Free energy of a lattice gas with plaquette interactions

Each site of the infinite square lattice is empty (0) or occupied (1). Every 2×2 block has Boltzmann weight 2 with no particle, one particle, just an adjacent pair or three particles; 1 with just a diagonal pair or four particles. Bound κ = lim Z^(1/N), where Z sums these weights on a rectangle of N sites with free boundaries. The free energy per site is −kT ln κ.

Bounds are rounded outwards (lower ones down, upper ones up), and the gaps between them come from the printed numbers.

Let λₙ and μₙ be the growth factors of Z per row on an open strip and on a cylinder, with rows of n sites. Building Z column by column instead uses a matrix S that is symmetric, because the weights are mirror symmetric. Rayleigh's principle for S, with half of a strip as trial vector, gives κ^(n−m) ≥ λₙ/λₘ for odd m < n, and tr Sⁿ gives κⁿ ≤ μₙ for even n (Calkin–Wilf).

Each growth factor is the top eigenvalue of a transfer matrix T. Rows equivalent under spatial symmetry form one class. Entry (i, j) sums the weights of all rows of class j that can follow one of class i.

Strip of 1, on 0, 1: T = [1 1; 1 1], so λ₁ = 2.
Strip of 2, on 00, 01, 11: T = [2 4 2; 2 3 2; 2 4 1] has the characteristic factor x² − 7x − 2, so λ₂ = (7 + √57)/2 ≈ 7.2749.
Cylinder of 2, joined both ways round, on 00, 01, 11: T = [4 8 4; 4 5 4; 4 8 1] has the characteristic factor x² − 13x − 12, so μ₂ = (13 + √217)/2 ≈ 13.865.
Strip of 3, on 000, 001, 010, 011, 101, 111: T = [4 8 4 8 4 4; 4 8 2 6 4 4; 4 4 4 8 1 4; 4 6 4 6 2 2; 4 8 1 4 4 4; 4 8 4 4 4 1] maps (45, 40, 35, 34, 36, 36) to (1200, 1062, 932, 908, 959, 956), so 1062/40 ≤ λ₃ ≤ 908/34. Numerically, λ₃ ≈ 26.622.
Cylinder of 3, on 000, 001, 011, 111: T = [8 24 24 8; 8 16 18 8; 8 18 12 4; 8 24 12 1] maps (37, 29, 25, 27) to (1808, 1426, 1226, 1319), so 1319/27 ≤ μ₃ ≤ 1426/29. Numerically, μ₃ ≈ 49.034.
Strip of 4, on 0000, 0001, 0010, 0011, 0101, 0110, 0111, 1001, 1011, 1111: T = [8 16 16 16 16 8 16 8 16 8; 8 16 12 16 12 4 12 8 16 8; 8 12 12 12 10 8 16 4 10 8; 8 16 12 8 12 8 12 8 8 4; 8 12 10 12 9 4 12 4 10 8; 8 8 16 16 8 4 8 2 8 4; 8 12 16 12 12 4 6 4 10 2; 8 16 8 16 8 2 8 8 16 8; 8 16 10 8 10 4 10 8 8 4; 8 16 16 8 16 4 4 8 8 1] maps (54, 48, 42, 41, 38, 35, 37, 42, 37, 39) to (5248, 4640, 4106, 4000, 3696, 3420, 3606, 4102, 3626, 3767), so 3767/39 ≤ λ₄ ≤ 3626/37. Numerically, λ₄ ≈ 97.360.
Cylinder of 4, on 0000, 0001, 0011, 0101, 0111, 1111: T = [16 64 64 32 64 16; 16 48 48 20 52 16; 16 48 44 16 32 8; 16 40 32 17 40 16; 16 52 32 20 28 4; 16 64 32 32 16 1] maps (47, 37, 31, 30, 29, 31) to (8416, 6620, 5548, 5390, 5204, 5567), so 6620/37 ≤ μ₄ ≤ 5390/30. Numerically, μ₄ ≈ 179.16.

Each eigenvalue lies between a Rayleigh quotient and the largest ratio (Tv)ᵢ/vᵢ of a positive vector (Collatz–Wielandt), and what follows uses those enclosures unrounded, or the exact values. The table takes the best m, and gives the least gap so far in ln κ over the estimated entropy, Δ ≈ 0.662 per site.
n | m | κ ≥ | κ ≤ | gap/Δ | time
2 | 1 | 3.6374 | 3.7237 | 3.5% | <0.01 s
3 | 1 | 3.6484 | – | 3.1% | <0.01 s
4 | 3 | 3.6571 | 3.6586 | 0.062% | <0.01 s
5 | 3 | 3.6572 | – | 0.058% | <0.01 s
6 | 5 | 3.657382 | 3.657426 | 0.0018% | <0.01 s
7 | 5 | 3.657386 | – | 0.0017% | <0.01 s
8 | 7 | 3.6573889 | 3.6573907 | 7.4×10⁻⁵% | <0.01 s
9 | 7 | 3.6573890 | – | 7.0×10⁻⁵% | <0.01 s
10 | 9 | 3.657389165 | 3.657389237 | 3.0×10⁻⁶% | <0.01 s
11 | 9 | 3.657389168 | – | 2.8×10⁻⁶% | <0.01 s
12 | 11 | 3.6573891706 | 3.6573891741 | 1.4×10⁻⁷% | 0.03 s

Parity matters here: λ₃/λ₂ = 3.6594 exceeds κ. The trial vector may also weight the states 0, 1 along each side of the strip: (7, 6) lifts √(λ₃/λ₁) from 3.6484 to 3.6554, and (9, 8) lifts √(λ₅/λ₃) from 3.6572756 to 3.6573799.

Altogether 1.29674955149 ≤ ln κ ≤ 1.29674955246. With all weights raised to the powers 1 ∓ 0.0001, μ₁₂ gives κ ≤ 3.6571570863 and κ ≤ 3.6576212783. As ln κ is convex in that power, chords to κ ≥ 3.6573891706 bound its slope, the mean log weight per site: 0.634582 ≤ ⟨ln w⟩ ≤ 0.634607. So the entropy has 0.662142 ≤ ln κ − ⟨ln w⟩ ≤ 0.662168.